Diamagnetism and the Landau bound combined

(a) A particle in the plane has H = Π² + V, where Π = p − A and ħ = 2m = 1. The field curl A is B = 6r, and V = r⁶/2. Enclose its lowest energy E₀ over all angular momenta.
(b) As in (a), with V = r⁶.
(c) As in (a), with V = 2r⁶.

Bounds are rounded outwards (lower ones down, upper ones up). Gaps and percentages come from the rounded numbers as printed.

(a) As [Π₁, Π₂] = iB, Π² − B is a square. By the diamagnetic inequality also Π² ≥ div W − W² for any radial field W, with div W = W′ + W/r. Mixing them in shares θ and 1 − θ gives H ≥ U = V + θB + (1 − θ)(div W − W²).

θ = 1 has U = r⁶/2 + 6r, and so E₀ ≥ 0.

θ = 0 with W = r³/2 + r has
  U = r⁶/2 + (−r⁶/4 − r⁴ + r² + 2) = r⁶/4 − r⁴ + r² + 2
  U − 2 = r⁶/4 − r⁴ + r² = (1/4)r²(r² − 2)² ≥ 0
so E₀ ≥ 2.

θ = 2/3 with W = 3r + 1/4 has
  U = r⁶/2 + (2/3)·6r + (1/3)(−9r² − 3r/2 + 95/16 + 1/(4r)) = r⁶/2 − 3r² + 7r/2 + 95/48 + 1/(12r)
  r(U − 35/12) = r⁷/2 − 3r³ + 7r²/2 − 15r/16 + 1/12 = (r − 1)²[(1369/768)(r − 8/37)² + r⁵/2 + r⁴ + 3r³/2 + 71r²/768] + r⁴/8 + r³/48 ≥ 0
so E₀ ≥ 35/12 > 2.91.

Upper bound. Take A azimuthal, of size 2r². Radial states see the potential r⁶/2 + 4r⁴. The state ψ = e^(−ar²/2) has ⟨rⁿ⁺²⟩/⟨rⁿ⟩ = (n + 2)/(2a), and kinetic energy a. So ⟨H⟩ = a + 3/a³ + 8/a², which has a minimum near a = 2.68, and a = 5/2 gives E₀ ≤ 5/2 + 24/125 + 32/25 = 993/250 < 3.98.

So 2.91 ≤ E₀ ≤ 3.98, a gap of 29% of ⟨Π²⟩ (3.73). Numerically (uncertified) E₀ ≈ 3.872. On the same scale the lower bounds 0.00, 2.00 and 2.91 miss it by 104%, 50% and 26%, and the upper by 2.9%.

(b) θ = 1 has U = r⁶ + 6r, and so E₀ ≥ 0.

θ = 0 with W = r³/2 + 5r/4 has
  U = r⁶ + (−r⁶/4 − 5r⁴/4 + 7r²/16 + 5/2) = 3r⁶/4 − 5r⁴/4 + 7r²/16 + 5/2
  U − 12/5 = 3r⁶/4 − 5r⁴/4 + 7r²/16 + 1/10 = (3/4)r²(r² − 1)² + (1/4)(r² − 5/8)² + 3/1280 ≥ 0
so E₀ ≥ 12/5 = 2.4.

θ = 1/2 with W = 13r/6 + 1/6 has
  U = r⁶ + (1/2)·6r + (1/2)(−169r²/36 − 13r/18 + 155/36 + 1/(6r)) = r⁶ − 169r²/72 + 95r/36 + 155/72 + 1/(12r)
  r(U − 47/16) = r⁷ − 169r³/72 + 95r²/36 − 113r/144 + 1/12 = (r − 3/4)²[r³(r + 3/4)² + (27/16)(r − 8/27)² + 9r³/8] + 541r³/2304 + 287r²/6912 ≥ 0
so E₀ ≥ 47/16 > 2.93.

Upper bound. Take A azimuthal, of size 2r². Radial states see the potential r⁶ + 4r⁴. The state ψ = e^(−ar²/2) has ⟨rⁿ⁺²⟩/⟨rⁿ⟩ = (n + 2)/(2a), and kinetic energy a. So ⟨H⟩ = a + 6/a³ + 8/a², which has a minimum near a = 2.82, and a = 3 gives E₀ ≤ 3 + 2/9 + 8/9 = 37/9 < 4.12.

So 2.93 ≤ E₀ ≤ 4.12, a gap of 32% of ⟨Π²⟩ (3.76). Numerically (uncertified) E₀ ≈ 4.000. On the same scale the lower bounds 0.00, 2.40 and 2.93 miss it by 106%, 43% and 28%, and the upper by 3.2%.

(c) θ = 1 has U = 2r⁶ + 6r, and so E₀ ≥ 0.

θ = 0 with W = 3r³/4 + 3r/2 has
  U = 2r⁶ + (−9r⁶/16 − 9r⁴/4 + 3r²/4 + 3) = 23r⁶/16 − 9r⁴/4 + 3r²/4 + 3
  U − 14/5 = 23r⁶/16 − 9r⁴/4 + 3r²/4 + 1/5 = (23/16)r²(r² − 1)² + (5/8)(r² − 11/20)² + 7/640 ≥ 0
so E₀ ≥ 14/5 = 2.8.

θ = 1/2 with W = 7r/3 + 1/6 has
  U = 2r⁶ + (1/2)·6r + (1/2)(−49r²/9 − 7r/9 + 167/36 + 1/(6r)) = 2r⁶ − 49r²/18 + 47r/18 + 167/72 + 1/(12r)
  r(U − 37/12) = 2r⁷ − 49r³/18 + 47r²/18 − 55r/72 + 1/12 = (r − 2/3)²[(1369/768)(r − 12/37)² + 2r⁵ + 8r⁴/3 + 311r³/128 + 155r²/768] + 91r⁵/384 + 121r⁴/1728 ≥ 0
so E₀ ≥ 37/12 > 3.083.

Upper bound. Take A azimuthal, of size 2r². Radial states see the potential 2r⁶ + 4r⁴. Take ψ = (1 + 2r²)φ with φ = e^(−5r²/2), so that ψ′/φ = −10r³ − r. Averaging over the normalized φ², ⟨rⁿ⁺²⟩/⟨rⁿ⟩ = (n + 2)/10, so ⟨r²⟩ = 1/5, ⟨r⁴⟩ = 2/25, ⟨r⁶⟩ = 6/125, ⟨r⁸⟩ = 24/625 and ⟨r¹⁰⟩ = 24/625. Then
  norm = ⟨4r⁴ + 4r² + 1⟩ = 8/25 + 4/5 + 1 = 53/25
  kinetic = ⟨100r⁶ + 20r⁴ + r²⟩ = 24/5 + 8/5 + 1/5 = 33/5
  potential = ⟨8r¹⁰ + 24r⁸ + 18r⁶ + 4r⁴⟩ = 192/625 + 576/625 + 108/125 + 8/25 = 1508/625
and E₀ ≤ (33/5 + 1508/625)/(53/25) = 5633/1325 < 4.252.

So 3.083 ≤ E₀ ≤ 4.252, a gap of 31% of ⟨Π²⟩ (3.83). Numerically (uncertified) E₀ ≈ 4.2148. On the same scale the lower bounds 0.000, 2.800 and 3.083 miss it by 110%, 37% and 30%, and the upper by 0.97%.